Gap of a frustration-free condensate with 4 modes

N bosons with annihilators a, b, c, d have the Hamiltonian H/N, where H = 2B₁†B₁ + B₂†B₂ + B₃†B₃ + 2B₄†B₄ + B₅†B₅ + B₆†B₆ and
B₁ = a² − ab
B₂ = a² − b²
B₃ = ab − b²
B₄ = ad − bd
B₅ = 2bc − bd
B₆ = 4c² − d²
Bound the least nonzero level Δ as N → ∞.

All bounds are rounded outwards (lower ones down, upper ones up). The percentage width comes from the printed bounds.

H is a sum of positive terms hᵢⱼ, one for each pair of particles. On monomials in the creation operators it acts by differentiation, and is an integer matrix. It conserves n(c) + n(d). Two particles: H = [[6,−2,−2], [−4,3,−2], [−2,−1,4]] on a²,ab,b²; H = [[2,0,−2], [0,4,−2], [−2,−2,3]] on ad,bc,bd; H = [[32,−8], [−8,2]] on c²,d²; and H = 0 on any other pair. So a pair term has norm 34.

Upper bounds. A condensate φ on which every B vanishes has zero energy. Move one boson to an eigenvector of the weighted sum of ∇B∇Bᵀ/|φ|². That state is an eigenstate of H/N up to an error of order 1/√N, so each nonzero eigenvalue x is at least Δ. A search for condensates with low x gave these examples. By amplitudes a:b:c:d,
1:1:0:0 has [[7,−7,0,0], [−7,7,0,0], [0,0,4,−2], [0,0,−2,1]]/2, x²(2x − 5)(x − 7) = 0, so Δ ≤ 5/2.
0:0:1:−2 has [[8,−8,0,0], [−8,24,0,0], [0,0,64,32], [0,0,32,16]]/5, x(x − 16)(25x² − 160x + 128) = 0, so Δ ≤ (16 − 8√2)/5 ≤ 0.9373.
1:1:6:12 has [[295,−295,0,0], [−295,295,0,0], [0,0,2308,−1154], [0,0,−1154,577]]/182, x²(91x − 295)(182x − 2885) = 0, so Δ ≤ 295/91.
1:1:1:2 has [[15,−15,0,0], [−15,15,0,0], [0,0,68,−34], [0,0,−34,17]]/7, x²(7x − 30)(7x − 85) = 0, so Δ ≤ 30/7.
1:1:2:4 has [[39,−39,0,0], [−39,39,0,0], [0,0,260,−130], [0,0,−130,65]]/22, x²(11x − 39)(22x − 325) = 0, so Δ ≤ 39/11.

Lower bounds. H² sums products of pair terms that coincide (≥ 0), share one particle (T) or are disjoint (R ≥ 0). If T + tR ≥ κH for n particles and some fixed t, averaging over the n-subsets of N particles gives T + tR(n − 3)/(N − 3) ≥ κH(N − 2)/(n − 2). For large N the left side is at most H², so Δ ≥ κ/(n − 2). For n = 3, κ is the least generalized eigenvalue away from the zero mode. On the classes of connected states on which H acts:
a³,a²b,ab²,b³: H = [[18,−4,−2,0], [−12,12,−6,−6], [−6,−6,10,−6], [0,−2,−2,12]], T = [[240,−76,−16,36], [−228,154,−58,−60], [−48,−58,100,−78], [36,−20,−26,102]], κ³ − 32κ² + 323κ − 1024 = 0, κ = 6.557
a²c,a²d,abc,abd,b²c,b²d: H = [[6,0,−2,0,−2,0], [0,10,0,−4,0,−2], [−4,0,7,−2,−2,0], [0,−8,−2,8,0,−6], [−2,0,−1,0,12,−4], [0,−2,0,−3,−4,10]], T = [[0,0,−8,4,−16,8], [0,72,4,−40,8,0], [−16,8,24,−16,−24,20], [8,−80,−16,74,20,−66], [−16,8,−12,10,104,−60], [8,0,10,−33,−60,82]], 443κ⁵ − 10546κ⁴ + 75973κ³ − 109284κ² − 553392κ + 1339136 = 0, κ = −2.668
ac²,acd,ad²,bc²,bcd,bd²: H = [[32,0,−8,0,0,0], [0,2,0,0,−2,0], [−8,0,6,0,0,−4], [0,0,0,40,−2,−8], [0,−2,0,−4,7,−4], [0,0,−4,−8,−2,8]], T = [[0,0,−32,0,0,32], [0,0,0,0,−8,8], [−32,0,32,32,4,−36], [0,0,32,544,−64,−104], [0,−8,8,−128,32,0], [32,4,−36,−104,0,50]], 6κ⁵ − 113κ⁴ + 226κ³ + 1872κ² − 1728κ − 4352 = 0, κ = −3.111
c³,cd²: H = [[96,−8], [−24,2]], T = [[6144,−512], [−1536,128]], κ = 64
c²d,d³: H = [[32,−24], [−8,6]], T = [[128,−96], [−32,24]], κ = 4
That proves nothing.
For n = 4, t = 1, κ is the least generalized eigenvalue away from the zero mode. On the classes of connected states on which H acts:
a⁴,a³b,a²b²,ab³,b⁴: H = [[36,−6,−2,0,0], [−24,27,−10,−6,0], [−12,−15,22,−12,−12], [0,−6,−8,21,−12], [0,0,−2,−3,24]], T + R = [[1176,−300,−40,60,24], [−1200,858,−324,−120,192], [−240,−486,632,−324,−312], [240,−120,−216,486,−408], [24,48,−52,−102,504]], 11κ⁴ − 1134κ³ + 42216κ² − 668504κ + 3755216 = 0, κ = 13.49
the 8 states connected to a³c: κ = 0.9293
the 9 states connected to a²c²: κ = −0.8341
the 8 states connected to ac³: κ = −1.912
c⁴,c²d²,d⁴: H = [[192,−8,0], [−48,34,−48], [0,−8,12]], T + R = [[30720,−1536,384], [−9216,768,−576], [384,−96,120]], κ² − 170κ + 1536 = 0, κ = 85 − √5689
c³d,cd³: H = [[96,−24], [−24,6]], T + R = [[6528,−1632], [−1632,408]], κ = 68
That proves nothing.

Lower bounds on Δ as n grows. Knabe's version uses only the n-particle gap ε and the pair term's norm, and the other columns are κ/(n − 2):
n | largest matrix | gap ε of H ≥ | Knabe (ε − 34)/(n − 2) | t = 0 | t = 1 | t = 100 | seconds
3 | 6 | 1.611 | none | fails (≈ −3.1) | fails (≈ −3.1) | fails (≈ −3.1) | 0.02
4 | 9 | 2.663 | none | fails (≈ −1.5) | fails (≈ −0.96) | 0.0800 | 0.03
5 | 12 | 3.618 | none | fails (≈ −0.84) | fails (≈ −0.24) | 0.659 | 0.04
7 | 20 | 5.497 | none | fails (≈ −0.15) | 0.329 | 0.893 | 0.07
10 | 36 | 8.317 | none | 0.298 | 0.601 | 0.9277 | 0.1
15 | 72 | 13.01 | none | 0.579 | 0.745 | 0.9324 | 0.3
25 | 182 | 22.38 | none | 0.753 | 0.833 | 0.9346 | 2

So 0.9346 ≤ Δ ≤ 0.9373, a width of 0.29% of the upper bound. A worst state (uncertified) at n = 25, t = 100 has mean composition 3:1:19:77%, against 0:0:20:80% for the best condensate above.